# Onsager's bound, improved by the squares of the random-phase approximation: the π electrons of ethenethiol with its C1–C2 bond stretched to 1.50 Å

Ethenethiol (C₂H₄S, SMILES C=CS, with its heavy atoms numbered from the left), with its C1–C2 bond stretched from 1.32 to 1.50 Å. We keep 4 electrons in 3 localized RHF/6-31G* orbitals, and freeze the other 28. Filled in the mean field: 1 = π(C1–C2), 2 = p(S). Empty: 3 = π*(C1–C2). The exchange integrals (pq|pq) listed below are rounded up, to keep the repulsion positive.

H = Σ h_pq E_pq + ½ Σ (pq|rs) (E_pq E_rs − δ_qr E_ps), where E_pq = a†_p↑ a_q↑ + a†_p↓ a_q↓. It is defined by these rounded integrals, in millihartree, with h_pq = h_qp and (pq|rs) = (qp|rs) = (rs|pq). Any others are zero.
h11 = −1224, h22 = −1279, h33 = −1008, h12 = −78, h13 = 82, h23 = 13
(11|11) = 432, (11|22) = 222, (11|33) = 438, (22|22) = 453, (22|33) = 242, (33|33) = 469
(12|12) = 8, (13|13) = 137, (23|23) = 21
(11|12) = 1, (11|13) = 3, (11|23) = −43, (22|12) = 11, (22|13) = −43, (22|23) = 46, (33|12) = 4, (33|13) = −13, (33|23) = −44
(12|13) = −27, (12|23) = −1, (13|23) = −5

Proved bounds are rounded outwards, the gaps between them come from the printed numbers, and a number after “at most” is rounded up. Means, estimates and other approximate numbers below are rounded one at a time, so a list of them can miss its exact total in the last digit, and one that shows as zero may just be small. The bounds and gains that are used to compare choices come from unrounded coefficients, so a proof with rounded ones can differ from them. Choices that are combined are tuned again together, so their gains do not simply add.

The aim is to bound the lowest energy E of 4 electrons from below, by writing H as nonnegative operators plus a one-electron operator. Write E12 for E_pq with p = 1 and q = 2, n1 = E11, T12 = E12 + E21 and |A|² = A†A.

## The repulsion as a sum of squares

Measure the densities from their mean-field values: δn1 = n1 − 2, δn2 = n2 − 2 and δn3 = n3. Let X_pq be δn_p for p = q and T_pq for p < q, and W = ½ Σ (pq|rs) X_pq X_rs, summed over p ≤ q and r ≤ s. Then H − W = Σ h_pq E_pq + J − S. Here J is the mean field's Hartree potential less its Hartree energy, and S = ½ Σ (pr|rq) E_pq is the self-interaction:
J = −2658 + 1308 n1 + 1350 n2 + 1360 n3 + 24 T12 − 80 T13 + 6 T23
S = 288.5 n1 + 241 n2 + 313.5 n3 + 3.5 T12 − 5.5 T13 − 12.5 T23

Completing the square in each X in turn (a Cholesky factorization) writes W as a sum of squares of Hermitian operators, whose weights are all positive: δn1 216, δn2 169, δn3 12, T12 3.7, T13 22, T23 0.28. Dropping W, as Onsager did, leaves
H ≥ −2658 − 204.5 n1 − 170 n2 + 38.5 n3 − 57.5 T12 + 7.5 T13 + 31.5 T23
A one-electron operator is least when the lowest eigenvectors of its matrix are filled with two electrons each. Its eigenvalues, rounded down, are −249.5, −129.8 and 43.1, so E ≥ −2658 − 2·249.5 − 2·129.8 = −3416.6. Here and below, weights and slacks are shown rounded, but the weights' signs and the bounds on the eigenvalues were checked in exact arithmetic.

## A trial state

H is small enough to diagonalize numerically, so we use the ground state and its energy to choose a short trial state, allowing up to seven configurations and 26 determinants in all. For an upper bound, mix these configurations, where |↑↓2⟩ means a†_1↑ a†_2↓ a†_3↑ a†_3↓ acting on the vacuum, and so on:
φ1 = |220⟩
φ2 = |022⟩
φ3 = |↑↓2⟩ − |↓↑2⟩
The determinant |220⟩ has the energy −2·1224 − 2·1279 + 432 + 453 + 4·222 − 2·8 = −3249. By the Slater–Condon rules, the lower triangle of ⟨φi|H + 3249|φj⟩ is
φ1: 0
φ2: 137, 523
φ3: 10, −108, 1262
Take ψ = 50 φ1 − 13 φ2 − φ3. Then ⟨ψ|H + 3249|ψ⟩ = −92259 and ⟨ψ|ψ⟩ = 2671, so E ≤ −3249 − 92259/2671 ≤ −3283.5.

## Where the slack is

Dropping W treats every X as if it could stay at zero. But in |220⟩ a transition density T_ia, from an orbital i to an emptier orbital a, has ⟨T_ia²⟩ = n_i − n_a, so the loss should be near ½ Σ (n_i − n_a)(ia|ia) = 137 + 21 = 158. The bounds are in fact about 133.1 apart, of which ⟨W⟩ in ψ is 93.5, and 39.6 is the one-electron operator's mean in ψ above its minimum.

## Squares that nearly vanish on the ground state

The de-excitation E_ia gives zero on the mean-field state, so a square built around it wastes little. With a little T_ia added, w E_ia + c T_ia = (w + c) E_ia + c E_ai has the form of an annihilation operator of the random-phase approximation. For any C = Σ c_pq X_pq and w > 0,
|w E_ia + C|²/w = w E_ai E_ia + ½ (T_ia C + C T_ia) + C²/w + ½ [E_ai − E_ia, C].
The two middle terms come out of W. The commutator is a one-electron operator, by [E_pq, E_rs] = δ_qr E_ps − δ_ps E_rq. The first term has to be paid for by the gap between the two orbitals' levels, which are the coefficients of n_i and n_a in the bound on H above. The operator E_ai E_ia is at most 2, and vanishes if a is empty or i is full, so for any split w = u + v with u, v ≥ 0,
2u (2 − n_i) + 2v n_a − w E_ai E_ia ≥ 0.
Subtracting this from H raises level i by 2u and lowers level a by 2v. For an estimate take C = c T_ia alone. It uses up the term ½ K T_ia² of W, where K = (ia|ia), when c + c²/w = K/2, and its commutator c (n_a − n_i) then gains c for each electron that i has more than a. The levels meet when 2w + 2c reaches their gap Δ, which gives c = KΔ/(2K + 2Δ).

| excitation i → a | K | Δ | c | w | estimated gain |
| --- | --- | --- | --- | --- | --- |
| 1 → 3 | 137 | 243 | 44 | 78 | 88 |
| 2 → 3 | 21 | 208.5 | 9.5 | 95 | 19 |

Excitations that share an orbital have to share its distance from the Fermi level, so begin with the best set that share none, leaving out any that gains under a tenth as much as the largest. That is 1 → 3 alone, for an estimated gain of 88. Once T_ia² is used up, W can stay positive only if its other terms with T_ia go too. So each further X_pq enters C with about (ia|pq)/(1 + 2c/w), less whatever any other squares already take of that coupling. Since all the levels have to fit around one Fermi level, we take w and its split into u and v from a numerical optimization of every coefficient, and then tune them to suit this rule for C.

For 1 → 3 take u = 60 and v = 0:
240 − 120 n1 − 60 E31E13 ≥ 0
|60 E13 + C13|²/60 ≥ 0, with C13 = 40.6 T13 + δn1 − 18 δn2 − 6 δn3 − 11 T12 − 2 T23
½ [E31 − E13, C13] = −40.6 n1 + 40.6 n3 + T12 + 3.5 T13 − 5.5 T23

Subtract all these nonnegative operators from H. An exact Cholesky factorization confirms that what remains of W is still a sum of squares. Its terms in the T_ia² are roughly
0.43 T13² + 10 T23²
Dropping it leaves
H ≥ −2898 − 43.9 n1 − 170 n2 − 2.1 n3 − 58.5 T12 + 4 T13 + 37 T23
Its eigenvalues, rounded down, are −199.6, −24.2 and 7.6, so E ≥ −2898 − 2·199.6 − 2·24.2 = −3345.6.

The lower bound is at most 62.1 below the upper bound. Evaluating each nonnegative part in ψ shows where that slack lies.

| part | slack |
| --- | --- |
| the bound on E31E13 | 7.6 |
| the square for 1 → 3 | 7.0 |
| what remains of W | 23.3 |
| the one-electron part | 24.1 |
| rounding of the total and of the rows above | 0.1 |

## What to add next

- A square for another excitation takes its exchange integral out of W, but competes for the same gaps.
- The bound on E_ai E_ia is loose when both electrons have moved from i to a. Squares of pair operators can put that slack to use. A plain square leaves a loss of K − 2c = K²/(K + Δ), which is roughly twice the pair's true correlation energy, so they should win back about half of that.
- Any sum q of the δn is an integer, so q(q + 1) ≥ 0 and q(q − 1) ≥ 0. Subtracting a multiple of the first spends some of W to lower those orbitals' levels, and of the second to raise them, which can leave more room for u and v.
- A leftover term in T_ia lets the one-electron part mix i and a without paying any repulsion. Centring the squares on another density adds that density's potential, which can cancel the term.

With every coefficient optimized numerically, the inequalities used so far would give about −3344.3. The table has a selection of candidates. The last column is how much each candidate would add to that, optimized in the same way (computed, not proved).

| candidate | evidence | gain |
| --- | --- | --- |
| a square for 2 → 3 | what remains of W's T23² term is 20 in ψ, and level 3 is now 168 above level 2 | 33.6 |
| pair squares for 1 → 3 | ½ K²/(K + Δ) ≈ 24.7 | 10.2 |
| a downward shift of levels 1 and 3 | now at −44 and −2 | 0.0 |
| an upward shift of levels 1 and 3 | now at −44 and −2 | 1.5 |
| new centres | T23 has the coefficient 37, and level 3 is now 168 above level 2 | 14.2 |

Go through the best candidates in order of gain, keeping each that still adds enough to those already kept, up to three now and two more in a second and last round. What counts as enough is set afresh in each round, from its best gain and the distance to the upper bound. Take a square for 2 → 3 and pair squares for 1 → 3, for a bound of about −3298.2. We also tried new centres on top of the first, but the gain was only 2.0.

After that the others would add: a downward shift of levels 1 and 3, 0.0; an upward shift of levels 1 and 3, 4.4; new centres, 2.4.

Take an upward shift of levels 1 and 3 and new centres as well, for a bound of about −3292.4.

## The improved proof

Start again from Onsager's form of H, with new weights and with operators D in place of the C. The weights are found as before, and the D follow the same rule as the C. With that rule and the rounding, the proof can fall short of the optimized bound.

With the pair operator P_p = a_p↓ a_p↑, the bound on E_ai E_ia still holds after subtracting 2u |P_i†|² + 2v |P_a|². Put in their place 2u |P_i† + t P_a†|² + 2v |P_a + t P_i|², which nearly vanish if −t is near the amplitude for moving the pair from i to a. Since 2 (P_a†P_i + P_i†P_a) = T_ia² − 2 E_ai E_ia + n_a − n_i, 2|P_i|² ≤ n_i and 2|P_a†|² ≤ 2 − n_a, that gives
2u (2 − n_i) + 2v n_a + ½ s (T_ia² + n_a − n_i) + u t² (2 − n_a) + v t² n_i − w E_ai E_ia ≥ 0,
where s = 2 (u + v) t and w = u + v + s. We round u t² and v t² up.

For 1 → 3 take u = 56, v = 0 and s = 33, so that t ≈ 0.29:
233.8 − 128.5 n1 + 11.6 n3 + 16.5 T13² − 89 E31E13 ≥ 0
|89 E13 + D13|²/89 ≥ 0, with D13 = 36.7 T13 + δn1 − 23 δn2 − 8 δn3 − 15 T12 − 1.9 T23
½ [E31 − E13, D13] = −36.7 n1 + 36.7 n3 + 0.95 T12 + 4.5 T13 − 7.5 T23

For 2 → 3 take u = 59 and v = 0:
236 − 118 n2 − 59 E32E23 ≥ 0
|59 E23 + D23|²/59 ≥ 0, with D23 = 9 T23 − 33 δn1 + 34 δn2 − 34 δn3 − T12 − 1.2 T13
½ [E32 − E23, D23] = −9 n2 + 9 n3 + 0.6 T12 − 0.5 T13 + 34 T23

To shift the levels take
109(δn1 + δn3)(δn1 + δn3 − 1) ≥ 0

To recentre, replace each X by X − x in the D and in what remains of W, and each E_ia in its square by E_ia − x_ia/2. These squares stay nonnegative, and the commutators don't change. The x are tuned numerically along with the weights, and x_ia tends to have the opposite sign to the leftover coefficient of T_ia:
−0.18 for δn1, −0.02 for δn2, 0.18 for δn3, 0.14 for T12, 0.02 for T13, −0.02 for T23
The old squares minus the new ones is linear in the X, and joins the one-electron part. It is Σ (pq|rs) x_pq (X_rs − ½ x_rs) + ½ Σ (w − 2s) x_ia (T_ia − ½ x_ia), less 2λ q(x)(q − ½ q(x)) for each shift λ q(q ± 1), where q(x) is q at X = x. That comes to
15.5026 − 2.3 n1 − 5.7 n2 + 1.92 n3 + 0.92 T12 − 2.73 T13 − 2.35 T23

Subtract all these nonnegative operators from H. An exact Cholesky factorization confirms that what remains of W is still a sum of squares. Its terms in the T_ia² are roughly
0.14 T13² + 0.087 T23²
Dropping it leaves
H ≥ −3330.2974 + 67.4 n1 − 48.7 n2 + 92.12 n3 − 58.13 T12 + 0.77 T13 + 2.65 T23
Its eigenvalues, rounded down, are −72.9, 91.3 and 92.2, so E ≥ −3330.2974 − 2·72.9 + 2·91.3 = −3293.4974.

The lower bound is at most 10.0 below the upper bound. Evaluating each nonnegative part in ψ shows where that slack lies.

| part | slack |
| --- | --- |
| the bound on E31E13 | 0.2 |
| the square for 1 → 3 | 0.9 |
| the bound on E32E23 | 0.0 |
| the square for 2 → 3 | 2.7 |
| 109(δn1 + δn3)(δn1 + δn3 − 1) | 0.0 |
| what remains of W | 3.3 |
| the one-electron part | 2.7 |
| rounding of the total and of the rows above | 0.2 |

## Result

So, rounding outwards, −3293.5 ≤ E ≤ −3283.5 is proved for this Hamiltonian. The window is 10.0 millihartree wide, against the 34.5 by which the upper bound lies below the mean-field determinant. Diagonalizing in floating point gives E ≈ −3284.3, which isn't part of the proof.

# The same method for the π electrons of ethenethiol with its C1–C2 bond stretched to 2.05 Å

Ethenethiol (C₂H₄S, SMILES C=CS, with its heavy atoms numbered from the left), with its C1–C2 bond stretched from 1.32 to 2.05 Å. We keep 4 electrons in 3 localized RHF/6-31G* orbitals, and freeze the other 28. Filled in the mean field: 1 = π(C1–C2), 2 = p(S). Empty: 3 = π*(C1–C2).

H = Σ h_pq E_pq + ½ Σ (pq|rs) (E_pq E_rs − δ_qr E_ps), where E_pq = a†_p↑ a_q↑ + a†_p↓ a_q↓. It is defined by these rounded integrals, in millihartree, with h_pq = h_qp and (pq|rs) = (qp|rs) = (rs|pq). Any others are zero.
h11 = −1052, h22 = −1247, h33 = −1004, h12 = −61, h13 = 50, h23 = 9
(11|11) = 397, (11|22) = 199, (11|33) = 366, (22|22) = 439, (22|33) = 266, (33|33) = 434
(12|12) = 11, (13|13) = 130, (23|23) = 37
(11|12) = −4, (11|13) = 52, (11|23) = −49, (22|12) = 8, (22|13) = −55, (22|23) = 55, (33|12) = 22, (33|13) = −53, (33|23) = −53
(12|13) = −34, (12|23) = −8, (13|23) = 6

The aim is to bound the lowest energy E of 4 electrons from below, by writing H as nonnegative operators plus a one-electron operator.

## The repulsion as a sum of squares

Measure the densities from their mean-field values: δn1 = n1 − 2, δn2 = n2 − 2 and δn3 = n3. Then H − W = Σ h_pq E_pq + J − S.
J = −2468 + 1192 n1 + 1276 n2 + 1264 n3 + 8 T12 − 6 T13 + 12 T23
S = 269 n1 + 243.5 n2 + 300.5 n3 + 5 T12 − 4.5 T13 − 16 T23

Completing the square in each X in turn (a Cholesky factorization) writes W as a sum of squares of Hermitian operators, whose weights are all positive: δn1 199, δn2 170, δn3 38, T12 1.8, T13 3.1, T23 0.067. Dropping W, as Onsager did, leaves
H ≥ −2468 − 129 n1 − 214.5 n2 − 40.5 n3 − 58 T12 + 48.5 T13 + 37 T23
Its eigenvalues, rounded down, are −258, −107.7 and −18.5, so E ≥ −2468 − 2·258 − 2·107.7 = −3199.4.

## A trial state

H is small enough to diagonalize numerically, so we use the ground state and its energy to choose a short trial state, allowing up to seven configurations and 26 determinants in all. For an upper bound, mix these configurations, where |↑2↓⟩ means a†_1↑ a†_2↑ a†_2↓ a†_3↓ acting on the vacuum, and so on:
φ1 = |220⟩
φ2 = |022⟩
φ3 = |↑2↓⟩ − |↓2↑⟩
φ4 = |2↑↓⟩ − |2↓↑⟩
The determinant |220⟩ has the energy −2·1052 − 2·1247 + 397 + 439 + 4·199 − 2·11 = −2988. By the Slater–Condon rules, the lower triangle of ⟨φi|H + 2988|φj⟩ is
φ1: 0
φ2: 130, 349
φ3: 0, −210, 510
φ4: 0, 68, 94, 644
Take ψ = 20 φ1 − 8 φ2 − 3 φ3 + φ4. Then ⟨ψ|H + 2988|ψ⟩ = −25762 and ⟨ψ|ψ⟩ = 484, so E ≤ −2988 − 25762/484 ≤ −3041.2.

## Where the slack is

Dropping W treats every X as if it could stay at zero. But in |220⟩ a transition density T_ia, from an orbital i to an emptier orbital a, has ⟨T_ia²⟩ = n_i − n_a, so the loss should be near ½ Σ (n_i − n_a)(ia|ia) = 130 + 37 = 167. The bounds are in fact about 158.2 apart, of which ⟨W⟩ in ψ is 96.1, and 62.1 is the one-electron operator's mean in ψ above its minimum.

## Squares that nearly vanish on the ground state

| excitation i → a | K | Δ | c | w | estimated gain |
| --- | --- | --- | --- | --- | --- |
| 1 → 3 | 130 | 88.5 | 26.3 | 18 | 53 |
| 2 → 3 | 37 | 174 | 15.3 | 72 | 31 |

Excitations that share an orbital have to share its distance from the Fermi level, so begin with the best set that share none, leaving out any that gains under a tenth as much as the largest. That is 1 → 3 alone, for an estimated gain of 53. Once T_ia² is used up, W can stay positive only if its other terms with T_ia go too. So each further X_pq enters C with about (ia|pq)/(1 + 2c/w), less whatever any other squares already take of that coupling.

For 1 → 3 take u = 11 and v = 0:
44 − 22 n1 − 11 E31E13 ≥ 0
|11 E13 + C13|²/11 ≥ 0, with C13 = 21.7 T13 + 10.5 δn1 − 11.1 δn2 − 10.7 δn3 − 6.9 T12 + 1.2 T23
½ [E31 − E13, C13] = −21.7 n1 + 21.7 n3 − 0.6 T12 + 10.6 T13 − 3.45 T23

Subtract all these nonnegative operators from H. An exact Cholesky factorization confirms that what remains of W is still a sum of squares. Its terms in the T_ia² are roughly
0.49 T13² + 18 T23²
Dropping it leaves
H ≥ −2512 − 85.3 n1 − 214.5 n2 − 62.2 n3 − 57.4 T12 + 37.9 T13 + 40.45 T23
Its eigenvalues, rounded down, are −250.5, −77.5 and −34.2, so E ≥ −2512 − 2·250.5 − 2·77.5 = −3168.

The lower bound is at most 126.8 below the upper bound.

| part | slack |
| --- | --- |
| the bound on E31E13 | 2.9 |
| the square for 1 → 3 | 37.9 |
| what remains of W | 27.9 |
| the one-electron part | 58.0 |
| rounding of the total and of the rows above | 0.1 |

## What to add next

With every coefficient optimized numerically, the inequalities used so far would give about −3166.6. The table has a selection of candidates. The last column is how much each candidate would add to that, optimized in the same way (computed, not proved).

| candidate | evidence | gain |
| --- | --- | --- |
| a square for 2 → 3 | what remains of W's T23² term is 31 in ψ, and level 3 is now 152 above level 2 | 5.8 |
| pair squares for 1 → 3 | ½ K²/(K + Δ) ≈ 38.7 | 11.4 |
| a downward shift of levels 1 and 3 | now at −85 and −62 | 0.0 |
| an upward shift of levels 1 and 3 | now at −85 and −62 | 0.0 |
| new centres | T13 has the coefficient 38, and level 3 is now 23 above level 1 | 57.0 |

Take new centres, for a bound of about −3109.6.

After that the others would add: a square for 2 → 3, 25.4; pair squares for 1 → 3, 8.9; a downward shift of levels 1 and 3, 0.0; an upward shift of levels 1 and 3, 0.2.

Take a square for 2 → 3 and pair squares for 1 → 3 as well, for a bound of about −3076.3.

## The improved proof

Start again from Onsager's form of H, with new weights and with operators D in place of the C.

For 1 → 3 take u = 12, v = 0 and s = 12, so that t ≈ 0.50:
54 − 30 n1 + 3 n3 + 6 T13² − 24 E31E13 ≥ 0
|24 E13 + D13|²/24 ≥ 0, with D13 = 27.3 T13 + 17 δn1 − 18 δn2 − 15 δn3 − 10 T12 + 1.1 T23
½ [E31 − E13, D13] = −27.3 n1 + 27.3 n3 − 0.55 T12 + 16 T13 − 5 T23

For 2 → 3 take u = 29 and v = 0:
116 − 58 n2 − 29 E32E23 ≥ 0
|29 E23 + D23|²/29 ≥ 0, with D23 = 12.7 T23 − 27 δn1 + 30 δn2 − 27 δn3 − 4 T12 + 1.3 T13
½ [E32 − E23, D23] = −12.7 n2 + 12.7 n3 − 0.65 T12 − 2 T13 + 28.5 T23

To recentre, replace each X by X − x in the D and in what remains of W, and each E_ia in its square by E_ia − x_ia/2. The x are tuned numerically along with the weights, and x_ia tends to have the opposite sign to the leftover coefficient of T_ia:
−0.38 for δn1, −0.08 for δn2, 0.48 for δn3, 0.36 for T12, 0.14 for T13, −0.02 for T23
The old squares minus the new ones is linear in the X, and joins the one-electron part. It is Σ (pq|rs) x_pq (X_rs − ½ x_rs) + ½ Σ (w − 2s) x_ia (T_ia − ½ x_ia). That comes to
−61.5769 + 15.72 n1 + 11.02 n2 + 49.52 n3 + 10.8 T12 − 34.96 T13 − 14.29 T23

Subtract all these nonnegative operators from H. An exact Cholesky factorization confirms that what remains of W is still a sum of squares. Its terms in the T_ia² are roughly
0.59 T13² + 0.19 T23²
Dropping it leaves
H ≥ −2699.5769 − 55.98 n1 − 132.78 n2 − 33.98 n3 − 46 T12 − 0.46 T13 − 0.79 T23
Its eigenvalues, rounded down, are −154.4, −34.5 and −34, so E ≥ −2699.5769 − 2·154.4 − 2·34.5 = −3077.3769.

The lower bound is at most 36.2 below the upper bound.

| part | slack |
| --- | --- |
| the bound on E31E13 | 0.3 |
| the square for 1 → 3 | 15.1 |
| the bound on E32E23 | 0.0 |
| the square for 2 → 3 | 9.5 |
| what remains of W | 5.0 |
| the one-electron part | 6.2 |
| rounding of the total and of the rows above | 0.1 |

## Result

So, rounding outwards, −3077.4 ≤ E ≤ −3041.2 is proved for this Hamiltonian. The window is 36.2 millihartree wide, against the 53.2 by which the upper bound lies below the mean-field determinant. Diagonalizing in floating point gives E ≈ −3041.7, which isn't part of the proof.